# One sum-of-squares proof for a whole range of a parameter: the π electrons of nitrous acid

Nitrous acid (HNO₂, SMILES ON=O, with its heavy atoms numbered from the left). Bond lengths in Å: N–O3 1.19. We keep 4 electrons in 3 localized RHF/def2-SVP orbitals, and freeze the other 20. Filled in the mean field: 1 = π(N–O3), 2 = p(O1). Empty: 3 = π*(N–O3). Only the repulsion integrals that round to at least 20 millihartree in size are kept, and the mean field of the others is included in h.

H = Σ h_pq E_pq + ½ Σ (pq|rs) (E_pq E_rs − δ_qr E_ps), where E_pq = a†_p↑ a_q↑ + a†_p↓ a_q↓. It is defined by these rounded integrals, in units of 10 millihartree, with h_pq = h_qp and (pq|rs) = (qp|rs) = (rs|pq). Any others are zero.
h11 = −181, h22 = −191, h33 = −149, h12 = −8, h13 = −5, h23 = 2
(11|11) = 60, (11|22) = 29, (11|33) = 55, (22|22) = 72, (22|33) = 37, (33|33) = 59
(13|13) = 17, (23|23) = 5
(11|13) = −7, (11|23) = 7, (22|13) = 6, (22|23) = −11, (33|13) = 4, (33|23) = 6
(12|13) = 4

Bounds in tables are rounded outwards, and gaps and percentages come from the printed numbers. Means, estimates and other approximate numbers below are rounded one at a time, so a list of them can miss its exact total in the last digit, and one that shows as zero may just be small.

Write E12 for E_pq with p = 1 and q = 2, n1 = E11, T12 = E12 + E21 and d1 = n1 (n1 − 1)/2. Consider H + λW for 0 ≤ λ ≤ 1, with
W = 8.5(E31² + E13²)
At λ = 1 this doubles the term that moves a pair between orbitals 1 and 3. Let E(λ) be the lowest energy of 4 electrons in a singlet. Bounds on a grid of values give only the chords between them. The aim is a curved lower bound for every λ at once, by interpolating between sums of squares for the two ends.

## The matrices

Use these orthogonal configurations, where |2↑↓⟩ means a†_1↑ a†_1↓ a†_2↑ a†_3↓ acting on the vacuum, and so on:
φ1 = |220⟩
φ2 = |2↑↓⟩ − |2↓↑⟩
φ3 = |202⟩
φ4 = |↑2↓⟩ − |↓2↑⟩
φ5 = |↑↓2⟩ − |↓↑2⟩
φ6 = |022⟩
Their squared norms form the diagonal matrix G = (1, 2, 1, 2, 2, 1). Measure all energies from −496. The lower triangle of ⟨φi|H + 496|φj⟩, which we now call H, is
φ1: 0
φ2: 2, 94
φ3: 5, 36, 141
φ4: 0, 16, 0, 110
φ5: 0, 4, −16, 8, 152
φ6: 17, −8, 0, 22, −16, 85
The nonzero elements of ⟨φi|W|φj⟩, with i ≥ j, are
W61 = 17

## Upper bounds

Any fixed vector x of coefficients has an energy that is linear in λ, and so gives an upper bound for every λ. Diagonalize numerically at the start, the middle and the end, and scale and round each ground state:
x = (100, −3, −3, 5, −3, −21) gives E(λ) ≤ (−39814 − 71400 λ)/10536 ≈ −3.78 − 6.78 λ
x = (100, −4, −3, 6, −3, −30) gives E(λ) ≤ (−35103 − 102000 λ)/11031 ≈ −3.18 − 9.25 λ
x = (100, −4, −3, 7, −4, −37) gives E(λ) ≤ (−22676 − 125800 λ)/11540 ≈ −1.96 − 10.90 λ

## The two ends, and the chord

A symmetric matrix is a sum of squares if Gaussian elimination meets only positive pivots, since each step completes one square. Take energies just under the computed ones at the ends, and lower them by small margins that are chosen later:
M = H + 3.81 G has pivots of about 3.8, 101, 127, 115, 157 and 0.60.
N = H + W + 12.9 G has pivots of about 13, 119, 142, 134, 175 and 0.25.
So (1 − λ) M + λ N is a sum of squares too, and E(λ) ≥ −3.81 − 9.09 λ. This says that E is concave. At λ = ½ the chord is about 0.56 below the upper bound, with both rounded outwards as in the table at the end, so there may be room to add κ λ(1 − λ), with κ up to about 2.24.

## Adding a curvature

Multiplying the linear terms by (1 − λ) + λ = 1 gives
(1 − λ) M + λ N − κ λ(1 − λ) G = (1 − λ)² M + λ² N + λ(1 − λ)(M + N − κG).
So it is enough that M + N − κG be positive. But M + N is twice the matrix at λ = ½, measured from the chord, so this allows only about half the room. Here and below, we find the largest κ that works by diagonalizing numerically, and round it down. With κ = 1.09 its pivots are about 16, 218, 269, 246, 330 and 0.031.

## Interpolating inside the squares

The other half is lost because (1 − λ)² M + λ² N doesn't vanish on the ground state at λ. Let A and B be the square roots (G^(−½) M G^(−½))^½ G^½ and (G^(−½) N G^(−½))^½ G^½, so that AᵀA = M and BᵀB = N. A nearly annihilates the first ground state and B the last, so if those states are similar, A and B map a state in between to nearly opposite vectors, and C = (1 − λ) A + λ B nearly annihilates it. For any A and B, the matrix above equals
CᵀC + (1 − λ)² (M − AᵀA) + λ² (N − BᵀB) + λ(1 − λ)(M + N − AᵀB − BᵀA − κG).
To leave room for rounding them to one decimal, use M − 0.02 G and N − 0.03 G under the square roots, and multiply A by 0.9 and B by 0.9. Those multiples of G are the margins. To find them and the two factors, we back off in small steps until M − AᵀA and N − BᵀB are positive. We keep the first choice that works, which need not give the best bound. The rows of A are then
(0.4, 0.3, 0.3, −0.3, 0.2, 1.6)
(0.2, 8.9, 1.2, 0.7, 0.2, −0.4)
(0.3, 1.7, 10.7, 0, −0.7, 0)
(−0.2, 0.7, 0, 9.6, 0.4, 0.9)
(0.1, 0.2, −0.5, 0.4, 11.3, −0.6)
(1.6, −0.5, 0, 1.2, −0.8, 8.2)
and those of B are
(1.2, 0.4, 0.3, −0.5, 0.3, 3)
(0.2, 9.7, 1.1, 0.7, 0.2, −0.4)
(0.3, 1.6, 11.1, 0, −0.7, 0)
(−0.3, 0.7, 0, 10.4, 0.3, 0.9)
(0.2, 0.2, −0.5, 0.3, 11.9, −0.6)
(3, −0.5, 0, 1.3, −0.8, 8.3)

M − AᵀA has pivots of about 0.91, 18, 24, 22, 30 and 0.043, and N − BᵀB of about 2.2, 22, 26, 25, 34 and 0.016. The lower triangle of M + N − AᵀB − BᵀA is
φ1: 5.73
φ2: 1.36, 41.52
φ3: 2.67, 14.57, 57.85
φ4: −0.55, 6.36, −1.02, 49.1
φ5: 0.39, 0.49, −5.75, 2.72, 65.78
φ6: 10.79, −2.87, −1.06, 8.06, −6.43, 38.33
Subtracting κG with κ = 1.93 leaves pivots of about 3.8, 37, 49, 44, 61 and 0.013. That is 86% of the room.

## Result

All the pivots' signs were checked in exact arithmetic, so for every λ from 0 to 1 it is proved that, measured from −496,
E(λ) ≥ −3.81 − 9.09 λ + 1.93 λ(1 − λ).
The table compares this with the best of the three upper bounds, and with diagonalizing in floating point, which isn't part of the proof.

| λ | chord | lower bound | upper bound | computed E |
| --- | --- | --- | --- | --- |
| 0 | −3.81 | −3.81 | −3.77 | −3.78 |
| 0.25 | −6.09 | −5.73 | −5.49 | −5.65 |
| 0.5 | −8.36 | −7.88 | −7.80 | −7.81 |
| 0.75 | −10.63 | −10.27 | −10.14 | −10.23 |
| 1 | −12.90 | −12.90 | −12.86 | −12.87 |

# The same method for the π electrons of nitrous acid with its O1–N bond stretched to 2.20 Å

Nitrous acid (HNO₂, SMILES ON=O, with its heavy atoms numbered from the left), with its O1–N bond stretched from 1.33 to 2.20 Å. Bond lengths in Å: N–O3 1.19. We keep 4 electrons in 3 localized RHF/def2-SVP orbitals, and freeze the other 20. Filled in the mean field: 1 = π(N–O3), 2 = p(O1). Empty: 3 = π*(N–O3). Only the repulsion integrals that round to at least 20 millihartree in size are kept, and the mean field of the others is included in h.

H = Σ h_pq E_pq + ½ Σ (pq|rs) (E_pq E_rs − δ_qr E_ps), where E_pq = a†_p↑ a_q↑ + a†_p↓ a_q↓. It is defined by these rounded integrals, in units of 10 millihartree, with h_pq = h_qp and (pq|rs) = (qp|rs) = (rs|pq). Any others are zero.
h11 = −171, h22 = −161, h33 = −136, h12 = −1, h13 = 2
(11|11) = 61, (11|22) = 20, (11|33) = 57, (22|22) = 76, (22|33) = 22, (33|33) = 62
(13|13) = 18
(11|13) = −7, (11|23) = 2, (22|13) = 3, (22|23) = −4, (33|13) = 3, (33|23) = 2

Consider H + λW for 0 ≤ λ ≤ 1, with
W = 9(E31² + E13²)
At λ = 1 this doubles the term that moves a pair between orbitals 1 and 3. Let E(λ) be the lowest energy of 4 electrons in a singlet.

## The matrices

Use these orthogonal configurations, where |2↑↓⟩ means a†_1↑ a†_1↓ a†_2↑ a†_3↓ acting on the vacuum, and so on:
φ1 = |220⟩
φ2 = |2↑↓⟩ − |2↓↑⟩
φ3 = |202⟩
φ4 = |↑2↓⟩ − |↓2↑⟩
φ5 = |↑↓2⟩ − |↓↑2⟩
φ6 = |022⟩
Their squared norms form the diagonal matrix G = (1, 2, 1, 2, 2, 1). Measure all energies from −447. The lower triangle of ⟨φi|H + 447|φj⟩, which we now call H, is
φ1: 0
φ2: 0, 54
φ3: 0, 12, 148
φ4: 2, 2, 0, 106
φ5: 0, −2, −2, 0, 130
φ6: 18, 0, 0, 22, −2, 79
The nonzero elements of ⟨φi|W|φj⟩, with i ≥ j, are
W61 = 18

## Upper bounds

Diagonalize numerically at the start, the middle and the end, and scale and round each ground state:
x = (50, 0, 0, 1, 0, −11) gives E(λ) ≤ (−10419 − 19800 λ)/2623 ≈ −3.97 − 7.55 λ
x = (25, 0, 0, 1, 0, −8) gives E(λ) ≤ (−2290 − 7200 λ)/691 ≈ −3.31 − 10.42 λ
x = (20, 0, 0, 1, 0, −8) gives E(λ) ≤ (−870 − 5760 λ)/466 ≈ −1.87 − 12.36 λ

## The two ends, and the chord

Take energies just under the computed ones at the ends, and lower them by small margins that are chosen later:
M = H + 4.01 G has pivots of about 4.0, 62, 150, 113, 138 and 0.68.
N = H + W + 14.26 G has pivots of about 14, 83, 161, 134, 158 and 0.21.
So (1 − λ) M + λ N is a sum of squares too, and E(λ) ≥ −4.01 − 10.25 λ. At λ = ½ the chord is about 0.62 below the upper bound, with both rounded outwards as in the table at the end, so there may be room to add κ λ(1 − λ), with κ up to about 2.48.

## Adding a curvature

Multiplying the linear terms by (1 − λ) + λ = 1 gives
(1 − λ) M + λ N − κ λ(1 − λ) G = (1 − λ)² M + λ² N + λ(1 − λ)(M + N − κG).
So it is enough that M + N − κG be positive. With κ = 1.21 its pivots are about 17, 142, 309, 245, 294 and 0.072.

## Interpolating inside the squares

Let A and B be the square roots (G^(−½) M G^(−½))^½ G^½ and (G^(−½) N G^(−½))^½ G^½, so that AᵀA = M and BᵀB = N.
To leave room for rounding them to one decimal, use M − 0.03 G and N − 0.02 G under the square roots, and multiply A by 0.94 and B by 0.97. The rows of A are then
(0.5, 0, 0, −0.1, 0, 1.8)
(0, 7.4, 0.4, 0.1, −0.1, 0)
(0, 0.6, 11.6, 0, −0.1, 0)
(−0.1, 0.1, 0, 10, 0, 0.9)
(0, −0.1, −0.1, 0, 11, −0.1)
(1.8, 0, 0, 1.3, −0.1, 8.3)
and those of B are
(1.4, 0, 0, −0.3, 0, 3.4)
(0, 8.8, 0.4, 0.1, −0.1, 0)
(0, 0.6, 12.3, 0, −0.1, 0)
(−0.2, 0.1, 0, 11.2, 0, 0.9)
(0, −0.1, −0.1, 0, 12.2, −0.1)
(3.4, 0, 0, 1.3, −0.1, 8.7)

M − AᵀA has pivots of about 0.51, 6.9, 17, 11, 17 and 0.037, and N − BᵀB of about 0.70, 4.7, 11, 7.2, 9.5 and 0.14. The lower triangle of M + N − AᵀB − BᵀA is
φ1: 4.59
φ2: 0.03, 13.54
φ3: 0, 3.16, 28.57
φ4: 0.65, 0.26, −0.08, 21.08
φ5: 0.52, 0.06, 0.79, 0.28, 28.08
φ6: 6.17, −0.2, −0.02, 3.7, 0.02, 17.97
Subtracting κG with κ = 2.13 leaves pivots of about 2.5, 9.3, 25, 17, 24 and 0.025. That is 86% of the room.

## Result

All the pivots' signs were checked in exact arithmetic, so for every λ from 0 to 1 it is proved that, measured from −447,
E(λ) ≥ −4.01 − 10.25 λ + 2.13 λ(1 − λ).
The table compares this with the best of the three upper bounds, and with diagonalizing in floating point, which isn't part of the proof.

| λ | chord | lower bound | upper bound | computed E |
| --- | --- | --- | --- | --- |
| 0 | −4.01 | −4.01 | −3.97 | −3.98 |
| 0.25 | −6.58 | −6.18 | −5.91 | −6.08 |
| 0.5 | −9.14 | −8.61 | −8.52 | −8.53 |
| 0.75 | −11.70 | −11.30 | −11.13 | −11.26 |
| 1 | −14.26 | −14.26 | −14.22 | −14.23 |

# The same method for the out-of-plane π electrons of nitrous acid with its O1–N bond stretched to 3.20 Å

Nitrous acid (HNO₂, SMILES ON=O, with its heavy atoms numbered from the left), with its O1–N bond stretched from 1.33 to 3.20 Å. Bond lengths in Å: N–O3 1.19. We keep 4 electrons in 3 localized RHF/def2-SVP orbitals, and freeze the other 20. Filled in the mean field: 1 = π(N–O3), 2 = p(O1). Empty: 3 = π*(N–O3). Only the repulsion integrals that round to at least 20 millihartree in size are kept, and the mean field of the others is included in h.

H = Σ h_pq E_pq + ½ Σ (pq|rs) (E_pq E_rs − δ_qr E_ps), where E_pq = a†_p↑ a_q↑ + a†_p↓ a_q↓. It is defined by these rounded integrals, in units of 10 millihartree, with h_pq = h_qp and (pq|rs) = (qp|rs) = (rs|pq). Any others are zero.
h11 = −164, h22 = −148, h33 = −125, h13 = 8
(11|11) = 62, (11|22) = 14, (11|33) = 57, (22|22) = 77, (22|33) = 15, (33|33) = 62
(13|13) = 18
(11|13) = −8, (33|13) = 4

Consider H + λW for 0 ≤ λ ≤ 1, with
W = 9(E31² + E13²)
At λ = 1 this doubles the term that moves a pair between orbitals 1 and 3. Let E(λ) be the lowest energy of 4 electrons in a singlet with the symmetry of the configurations below, which H and W don't connect to any others.

## The matrices

Use these orthogonal configurations, where |↑2↓⟩ means a†_1↑ a†_2↑ a†_2↓ a†_3↓ acting on the vacuum, and so on:
φ1 = |220⟩
φ2 = |↑2↓⟩ − |↓2↑⟩
φ3 = |022⟩
Their squared norms form the diagonal matrix G = (1, 2, 1). Measure all energies from −429. The lower triangle of ⟨φi|H + 429|φj⟩, which we now call H, is
φ1: 0
φ2: 0, 108
φ3: 18, 24, 82
The nonzero elements of ⟨φi|W|φj⟩, with i ≥ j, are
W31 = 18

## Upper bounds

Diagonalize numerically at the start, the middle and the end, and scale and round each ground state:
x = (50, 2, −11) gives E(λ) ≤ (−10502 − 19800 λ)/2629 ≈ −3.99 − 7.53 λ
x = (50, 3, −16) gives E(λ) ≤ (−9140 − 28800 λ)/2774 ≈ −3.29 − 10.38 λ
x = (100, 7, −39) gives E(λ) ≤ (−23490 − 140400 λ)/11619 ≈ −2.02 − 12.08 λ

## The two ends, and the chord

Take energies just under the computed ones at the ends, and lower them by small margins that are chosen later:
M = H + 4.02 G has pivots of about 4.0, 116 and 0.46.
N = H + W + 14.13 G has pivots of about 14, 136 and 0.18.
So (1 − λ) M + λ N is a sum of squares too, and E(λ) ≥ −4.02 − 10.11 λ. At λ = ½ the chord is about 0.60 below the upper bound, with both rounded outwards as in the table at the end, so there may be room to add κ λ(1 − λ), with κ up to about 2.40.

## Adding a curvature

Multiplying the linear terms by (1 − λ) + λ = 1 gives
(1 − λ) M + λ N − κ λ(1 − λ) G = (1 − λ)² M + λ² N + λ(1 − λ)(M + N − κG).
So it is enough that M + N − κG be positive. With κ = 1.17 its pivots are about 17, 250 and 0.031.

## Interpolating inside the squares

Let A and B be the square roots (G^(−½) M G^(−½))^½ G^½ and (G^(−½) N G^(−½))^½ G^½, so that AᵀA = M and BᵀB = N.
To leave room for rounding them to one decimal, use M − 0.02 G and N − 0.02 G under the square roots, and multiply A by 0.94 and B by 0.97. The rows of A are then
(0.5, −0.3, 1.8)
(−0.2, 10, 1)
(1.8, 1.4, 8.5)
and those of B are
(1.4, −0.5, 3.3)
(−0.4, 11.2, 1)
(3.3, 1.4, 8.8)

M − AᵀA has pivots of about 0.49, 14 and 0.11, and N − BᵀB of about 1.1, 8.3 and 0.027. The lower triangle of M + N − AᵀB − BᵀA is
φ1: 4.71
φ2: −0.23, 24.08
φ3: 6.54, 4.47, 18.67
Subtracting κG with κ = 1.94 leaves pivots of about 2.8, 20 and 0.044. That is 81% of the room.

## Result

All the pivots' signs were checked in exact arithmetic, so for every λ from 0 to 1 it is proved that, measured from −429,
E(λ) ≥ −4.02 − 10.11 λ + 1.94 λ(1 − λ).
The table compares this with the best of the three upper bounds, and with diagonalizing in floating point, which isn't part of the proof.

| λ | chord | lower bound | upper bound | computed E |
| --- | --- | --- | --- | --- |
| 0 | −4.02 | −4.02 | −3.99 | −4.00 |
| 0.25 | −6.55 | −6.19 | −5.89 | −6.08 |
| 0.5 | −9.08 | −8.59 | −8.48 | −8.49 |
| 0.75 | −11.61 | −11.24 | −11.08 | −11.18 |
| 1 | −14.13 | −14.13 | −14.10 | −14.11 |

# The same method for one C–N σ bond and one lone pair of methylhydrazine with its C–N2 bond stretched to 1.65 Å

Methylhydrazine (CH₆N₂, SMILES CNN, with its heavy atoms numbered from the left), with its C–N2 bond stretched from 1.45 to 1.65 Å. We keep 4 electrons in 3 localized RHF/cc-pVDZ orbitals, and freeze the other 22. Filled in the mean field: 1 = sp(N2), 2 = σ(C–N2). Empty: 3 = σ*(C–N2). Only the repulsion integrals that round to at least 20 millihartree in size are kept, and the mean field of the others is included in h.

H = Σ h_pq E_pq + ½ Σ (pq|rs) (E_pq E_rs − δ_qr E_ps), where E_pq = a†_p↑ a_q↑ + a†_p↓ a_q↓. It is defined by these rounded integrals, in units of 10 millihartree, with h_pq = h_qp and (pq|rs) = (qp|rs) = (rs|pq). Any others are zero.
h11 = −219, h22 = −231, h33 = −156, h12 = −17, h13 = 6, h23 = 33
(11|11) = 74, (11|22) = 50, (11|33) = 48, (22|22) = 67, (22|33) = 61, (33|33) = 61
(12|12) = 3, (13|13) = 3, (23|23) = 17
(11|12) = 3, (11|23) = −15, (22|12) = 2, (22|13) = −3, (22|23) = −6, (33|12) = 2, (33|13) = −2, (33|23) = −2
(12|13) = −3

Consider H + λW for 0 ≤ λ ≤ 1, with
W = −8.5(E32² + E23²)
At λ = 1 this switches off the term that moves a pair between orbitals 2 and 3. Let E(λ) be the lowest energy of 4 electrons in a singlet.

## The matrices

Use these orthogonal configurations, where |2↑↓⟩ means a†_1↑ a†_1↓ a†_2↑ a†_3↓ acting on the vacuum, and so on:
φ1 = |220⟩
φ2 = |2↑↓⟩ − |2↓↑⟩
φ3 = |202⟩
φ4 = |↑2↓⟩ − |↓2↑⟩
φ5 = |↑↓2⟩ − |↓↑2⟩
φ6 = |022⟩
Their squared norms form the diagonal matrix G = (1, 2, 1, 2, 2, 1). Measure all energies from −565. The lower triangle of ⟨φi|H + 565|φj⟩, which we now call H, is
φ1: 0
φ2: 0, 164
φ3: 17, 8, 136
φ4: 0, 20, 0, 96
φ5: 0, −2, −20, −32, 230
φ6: 3, 6, 3, −4, −22, 129
The nonzero elements of ⟨φi|W|φj⟩, with i ≥ j, are
W31 = −17

## Upper bounds

Diagonalize numerically at the start, the middle and the end, and scale and round each ground state:
x = (100, 1, −12, −1, −1, −2) gives E(λ) ≤ (−22166 + 40800 λ)/10154 ≈ −2.18 + 4.02 λ
x = (100, 0, −6, 0, −1, −2) gives E(λ) ≤ (−16214 + 20400 λ)/10042 ≈ −1.61 + 2.03 λ
x = (50, 0, 0, 0, 0, −1) gives E(λ) ≤ (−171)/2501 ≈ −0.07

## The two ends, and the chord

Take energies just under the computed ones at the ends, and lower them by small margins that are chosen later:
M = H + 2.22 G has pivots of about 2.2, 168, 7.7, 98, 171 and 38.
N = H + W + 0.1 G has pivots of about 0.10, 164, 136, 94, 216 and 36.
So (1 − λ) M + λ N is a sum of squares too, and E(λ) ≥ −2.22 + 2.12 λ. At λ = ½ the chord is about 0.57 below the upper bound, with both rounded outwards as in the table at the end, so there may be room to add κ λ(1 − λ), with κ up to about 2.28.

## Adding a curvature

Multiplying the linear terms by (1 − λ) + λ = 1 gives
(1 − λ) M + λ N − κ λ(1 − λ) G = (1 − λ)² M + λ² N + λ(1 − λ)(M + N − κG).
So it is enough that M + N − κG be positive. With κ = 1.1 its pivots are about 1.2, 330, 36, 189, 395 and 9.5.

## Interpolating inside the squares

Let A and B be the square roots (G^(−½) M G^(−½))^½ G^½ and (G^(−½) N G^(−½))^½ G^½, so that AᵀA = M and BᵀB = N.
To leave room for rounding them to one decimal, use M − 0.02 G and N − 0.02 G under the square roots, and multiply A by 0.9 and B by 0.9. The rows of A are then
(0.2, −0.1, 1.3, 0, 0.1, 0.2)
(0, 11.6, 0.2, 0.8, 0, 0.2)
(1.3, 0.4, 10.5, −0.1, −0.8, 0.1)
(0, 0.8, 0, 8.9, −1.2, −0.2)
(0.1, 0, −0.6, −1.2, 13.7, −0.6)
(0.2, 0.3, 0.1, −0.2, −0.9, 10.3)
and those of B are
(0.1, 0, 0, 0, 0, 0.2)
(0, 11.5, 0.2, 0.8, 0, 0.2)
(0, 0.3, 10.5, −0.1, −0.8, 0.1)
(0, 0.8, 0, 8.7, −1.2, −0.2)
(0, 0, −0.6, −1.2, 13.5, −0.6)
(0.2, 0.3, 0.1, −0.3, −0.9, 10.2)

M − AᵀA has pivots of about 0.44, 32, 2.6, 16, 39 and 2.0, and N − BᵀB of about 0.050, 31, 25, 18, 42 and 4.9. The lower triangle of M + N − AᵀB − BᵀA is
φ1: 2.2
φ2: −0.5, 64.14
φ3: 3.24, 3.97, 53
φ4: 0.35, 7.66, 0.39, 37.48
φ5: 0.04, −0.98, −6.7, −10.85, 88.96
φ6: 1.77, 1.5, 0.79, −1.09, −9.57, 49.22
Subtracting κG with κ = 1.9 leaves pivots of about 0.30, 60, 15, 31, 76 and 1.7. That is 83% of the room.

## Result

All the pivots' signs were checked in exact arithmetic, so for every λ from 0 to 1 it is proved that, measured from −565,
E(λ) ≥ −2.22 + 2.12 λ + 1.9 λ(1 − λ).
The table compares this with the best of the three upper bounds, and with diagonalizing in floating point, which isn't part of the proof.

| λ | chord | lower bound | upper bound | computed E |
| --- | --- | --- | --- | --- |
| 0 | −2.22 | −2.22 | −2.18 | −2.19 |
| 0.25 | −1.69 | −1.34 | −1.17 | −1.27 |
| 0.5 | −1.16 | −0.69 | −0.59 | −0.61 |
| 0.75 | −0.63 | −0.28 | −0.09 | −0.21 |
| 1 | −0.10 | −0.10 | −0.06 | −0.07 |

# The same method for one C–N σ bond and one lone pair of methylhydrazine with its C–N2 bond stretched to 2.15 Å

Methylhydrazine (CH₆N₂, SMILES CNN, with its heavy atoms numbered from the left), with its C–N2 bond stretched from 1.45 to 2.15 Å. We keep 4 electrons in 3 localized RHF/cc-pVDZ orbitals, and freeze the other 22. Filled in the mean field: 1 = sp(N2), 2 = σ(C–N2). Empty: 3 = σ*(C–N2). Only the repulsion integrals that round to at least 20 millihartree in size are kept, and the mean field of the others is included in h.

H = Σ h_pq E_pq + ½ Σ (pq|rs) (E_pq E_rs − δ_qr E_ps), where E_pq = a†_p↑ a_q↑ + a†_p↓ a_q↓. It is defined by these rounded integrals, in units of 10 millihartree, with h_pq = h_qp and (pq|rs) = (qp|rs) = (rs|pq). Any others are zero.
h11 = −216, h22 = −182, h33 = −149, h12 = −12, h13 = 5, h23 = 36
(11|11) = 77, (11|22) = 45, (11|33) = 45, (22|22) = 52, (22|33) = 50, (33|33) = 52
(12|12) = 3, (13|13) = 3, (23|23) = 17
(11|23) = −17, (22|12) = 3, (22|13) = −3, (22|23) = −4, (33|12) = 2, (33|13) = −2, (33|23) = −2
(12|13) = −3

Consider H + λW for 0 ≤ λ ≤ 1, with
W = −8.5(E32² + E23²)
At λ = 1 this switches off the term that moves a pair between orbitals 2 and 3. Let E(λ) be the lowest energy of 4 electrons in a singlet.

## The matrices

Use these orthogonal configurations, where |2↑↓⟩ means a†_1↑ a†_1↓ a†_2↑ a†_3↓ acting on the vacuum, and so on:
φ1 = |220⟩
φ2 = |2↑↓⟩ − |2↓↑⟩
φ3 = |202⟩
φ4 = |↑2↓⟩ − |↓2↑⟩
φ5 = |↑↓2⟩ − |↓↑2⟩
φ6 = |022⟩
Their squared norms form the diagonal matrix G = (1, 2, 1, 2, 2, 1). Measure all energies from −493. The lower triangle of ⟨φi|H + 493|φj⟩, which we now call H, is
φ1: 0
φ2: 2, 96
φ3: 17, 6, 66
φ4: −2, 14, 0, 68
φ5: 0, 0, −16, −38, 134
φ6: 3, 6, 3, −6, −10, 101
The nonzero elements of ⟨φi|W|φj⟩, with i ≥ j, are
W31 = −17

## Upper bounds

Diagonalize numerically at the start, the middle and the end, and scale and round each ground state:
x = (100, −1, −25, 1, −3, −2) gives E(λ) ≤ (−45648 + 85000 λ)/10651 ≈ −4.29 + 7.98 λ
x = (100, −1, −13, 2, −1, −2) gives E(λ) ≤ (−34516 + 44200 λ)/10185 ≈ −3.39 + 4.34 λ
x = (100, −2, 1, 4, 1, −3) gives E(λ) ≤ (1455 − 3400 λ)/10052 ≈ 0.14 − 0.34 λ

## The two ends, and the chord

Take energies just under the computed ones at the ends, and lower them by small margins that are chosen later:
M = H + 4.33 G has pivots of about 4.3, 104, 3.6, 55, 71 and 44.
N = H + W + 0.24 G has pivots of about 0.24, 80, 66, 40, 93 and 38.
So (1 − λ) M + λ N is a sum of squares too, and E(λ) ≥ −4.33 + 4.09 λ. At λ = ½ the chord is about 1.08 below the upper bound, with both rounded outwards as in the table at the end, so there may be room to add κ λ(1 − λ), with κ up to about 4.32.

## Adding a curvature

Multiplying the linear terms by (1 − λ) + λ = 1 gives
(1 − λ) M + λ N − κ λ(1 − λ) G = (1 − λ)² M + λ² N + λ(1 − λ)(M + N − κG).
So it is enough that M + N − κG be positive. With κ = 2.12 its pivots are about 2.5, 190, 15, 66, 203 and 1.9.

## Interpolating inside the squares

Let A and B be the square roots (G^(−½) M G^(−½))^½ G^½ and (G^(−½) N G^(−½))^½ G^½, so that AᵀA = M and BᵀB = N.
To leave room for rounding them to one decimal, use M − 0.03 G and N − 0.03 G under the square roots, and multiply A by 0.9 and B by 0.9. The rows of A are then
(0.5, 0.1, 1.8, −0.2, 0.2, 0.2)
(0.1, 9.2, 0.2, 0.7, 0.1, 0.2)
(1.8, 0.3, 7.3, −0.1, −0.9, 0.1)
(−0.2, 0.7, 0, 7.6, −1.7, −0.3)
(0.1, 0.1, −0.6, −1.7, 10.6, −0.4)
(0.2, 0.3, 0.1, −0.4, −0.5, 9.2)
and those of B are
(0.1, 0.3, 0, −0.3, 0, 0.3)
(0.2, 8.8, 0.3, 0.7, 0.1, 0.2)
(0, 0.4, 7.3, −0.1, −0.9, 0.1)
(−0.2, 0.7, −0.1, 7.2, −1.8, −0.3)
(0, 0.1, −0.6, −1.8, 10.2, −0.4)
(0.3, 0.3, 0.1, −0.4, −0.5, 9)

M − AᵀA has pivots of about 0.74, 19, 1.4, 15, 9.8 and 3.3, and N − BᵀB of about 0.060, 17, 12, 5.7, 6.9 and 19. The lower triangle of M + N − AᵀB − BᵀA is
φ1: 4.23
φ2: 0.52, 37.74
φ3: 3.6, 1.96, 29.13
φ4: −0.52, 5.79, 0.39, 28.14
φ5: 0.1, −0.56, −6.5, −14.32, 52.64
φ6: 0.95, 3.28, 1.57, −1.82, −3.55, 40.25
Subtracting κG with κ = 3.67 leaves pivots of about 0.56, 30, 2.3, 12, 22 and 9.5. That is 85% of the room.

## Result

All the pivots' signs were checked in exact arithmetic, so for every λ from 0 to 1 it is proved that, measured from −493,
E(λ) ≥ −4.33 + 4.09 λ + 3.67 λ(1 − λ).
The table compares this with the best of the three upper bounds, and with diagonalizing in floating point, which isn't part of the proof.

| λ | chord | lower bound | upper bound | computed E |
| --- | --- | --- | --- | --- |
| 0 | −4.33 | −4.33 | −4.28 | −4.29 |
| 0.25 | −3.31 | −2.62 | −2.30 | −2.53 |
| 0.5 | −2.29 | −1.37 | −1.21 | −1.22 |
| 0.75 | −1.27 | −0.58 | −0.13 | −0.44 |
| 1 | −0.24 | −0.24 | −0.19 | −0.20 |

# The same method for one C–N σ bond and one lone pair of methylhydrazine with its C–N2 bond stretched to 3.00 Å

Methylhydrazine (CH₆N₂, SMILES CNN, with its heavy atoms numbered from the left), with its C–N2 bond stretched from 1.45 to 3.00 Å. We keep 4 electrons in 3 localized RHF/cc-pVDZ orbitals, and freeze the other 22. Filled in the mean field: 1 = sp(N2), 2 = σ(C–N2). Empty: 3 = σ*(C–N2). Only the repulsion integrals that round to at least 20 millihartree in size are kept, and the mean field of the others is included in h.

H = Σ h_pq E_pq + ½ Σ (pq|rs) (E_pq E_rs − δ_qr E_ps), where E_pq = a†_p↑ a_q↑ + a†_p↓ a_q↓. It is defined by these rounded integrals, in units of 10 millihartree, with h_pq = h_qp and (pq|rs) = (qp|rs) = (rs|pq). Any others are zero.
h11 = −213, h22 = −146, h33 = −137, h12 = −6, h13 = 3, h23 = 39
(11|11) = 78, (11|22) = 40, (11|33) = 42, (22|22) = 40, (22|33) = 41, (33|33) = 44
(12|12) = 3, (13|13) = 4, (23|23) = 18
(11|23) = −20, (22|12) = 2, (22|13) = −2, (22|23) = −3, (33|23) = −3
(12|13) = −4

Consider H + λW for 0 ≤ λ ≤ 1, with
W = −9(E32² + E23²)
At λ = 1 this switches off the term that moves a pair between orbitals 2 and 3. Let E(λ) be the lowest energy of 4 electrons in a singlet.

## The matrices

Use these orthogonal configurations, where |2↑↓⟩ means a†_1↑ a†_1↓ a†_2↑ a†_3↓ acting on the vacuum, and so on:
φ1 = |220⟩
φ2 = |2↑↓⟩ − |2↓↑⟩
φ3 = |202⟩
φ4 = |↑2↓⟩ − |↓2↑⟩
φ5 = |↑↓2⟩ − |↓↑2⟩
φ6 = |022⟩
Their squared norms form the diagonal matrix G = (1, 2, 1, 2, 2, 1). Measure all energies from −446. The lower triangle of ⟨φi|H + 446|φj⟩, which we now call H, is
φ1: 0
φ2: 0, 62
φ3: 18, 0, 28
φ4: −2, 8, 0, 62
φ5: 0, −2, −12, −42, 88
φ6: 4, 8, 3, −2, −8, 92
The nonzero elements of ⟨φi|W|φj⟩, with i ≥ j, are
W31 = −18

## Upper bounds

Diagonalize numerically at the start, the middle and the end, and scale and round each ground state:
x = (50, 0, −25, 0, −3, −1) gives E(λ) ≤ (−28714 + 45000 λ)/3144 ≈ −9.13 + 14.31 λ
x = (50, 0, −15, 0, −2, −2) gives E(λ) ≤ (−21384 + 27000 λ)/2737 ≈ −7.81 + 9.86 λ
x = (50, 0, 1, 2, 1, −2) gives E(λ) ≤ (1176 − 1800 λ)/2515 ≈ 0.47 − 0.72 λ

## The two ends, and the chord

Take energies just under the computed ones at the ends, and lower them by small margins that are chosen later:
M = H + 9.17 G has pivots of about 9.2, 80, 1.8, 71, 24 and 27.
N = H + W + 0.29 G has pivots of about 0.29, 63, 28, 48, 47 and 18.
So (1 − λ) M + λ N is a sum of squares too, and E(λ) ≥ −9.17 + 8.88 λ. At λ = ½ the chord is about 1.85 below the upper bound, with both rounded outwards as in the table at the end, so there may be room to add κ λ(1 − λ), with κ up to about 7.40.

## Adding a curvature

Multiplying the linear terms by (1 − λ) + λ = 1 gives
(1 − λ) M + λ N − κ λ(1 − λ) G = (1 − λ)² M + λ² N + λ(1 − λ)(M + N − κG).
So it is enough that M + N − κG be positive. With κ = 3.69 its pivots are about 5.8, 136, 5.6, 103, 76 and 2.5.

## Interpolating inside the squares

Let A and B be the square roots (G^(−½) M G^(−½))^½ G^½ and (G^(−½) N G^(−½))^½ G^½, so that AᵀA = M and BᵀB = N.
To leave room for rounding them to one decimal, use M − 0.02 G and N − 0.03 G under the square roots, and multiply A by 0.94 and B by 0.9. The rows of A are then
(1.3, 0, 2.5, −0.1, 0.3, 0.3)
(0, 8.4, 0, 0.4, 0, 0.3)
(2.5, 0, 5.1, −0.1, −1, 0.1)
(−0.1, 0.4, −0.1, 8.1, −2.1, −0.1)
(0.2, 0, −0.7, −2.1, 9.4, −0.3)
(0.3, 0.5, 0.1, −0.2, −0.5, 9.4)
and those of B are
(0.1, 0, 0, −0.3, −0.1, 0.4)
(0, 7.1, 0, 0.5, 0, 0.3)
(0, 0, 4.7, −0.2, −0.9, 0.2)
(−0.2, 0.5, −0.1, 6.7, −2.3, −0.1)
(−0.1, 0, −0.7, −2.3, 8.1, −0.3)
(0.4, 0.5, 0.2, −0.2, −0.5, 8.6)

M − AᵀA has pivots of about 1.1, 9.4, 0.35, 8.3, 4.8 and 9.2, and N − BᵀB of about 0.070, 12, 5.2, 2.6, 9.9 and 2.9. The lower triangle of M + N − AᵀB − BᵀA is
φ1: 8.96
φ2: −0.22, 22.74
φ3: 5.94, −0.06, 16.48
φ4: −0.42, 2.43, 0.7, 24.14
φ5: 1.37, −1.53, −2.5, −13.08, 30.74
φ6: 0.61, 2.44, 0.33, −0.34, −1.99, 31.12
Subtracting κG with κ = 5.22 leaves pivots of about 3.7, 12, 1.8, 12, 0.72 and 3.9. That is 71% of the room.

## Result

All the pivots' signs were checked in exact arithmetic, so for every λ from 0 to 1 it is proved that, measured from −446,
E(λ) ≥ −9.17 + 8.88 λ + 5.22 λ(1 − λ).
The table compares this with the best of the three upper bounds, and with diagonalizing in floating point, which isn't part of the proof.

| λ | chord | lower bound | upper bound | computed E |
| --- | --- | --- | --- | --- |
| 0 | −9.17 | −9.17 | −9.13 | −9.14 |
| 0.25 | −6.95 | −5.98 | −5.55 | −5.75 |
| 0.5 | −4.73 | −3.43 | −2.88 | −2.88 |
| 0.75 | −2.51 | −1.54 | −0.41 | −0.91 |
| 1 | −0.29 | −0.29 | −0.24 | −0.25 |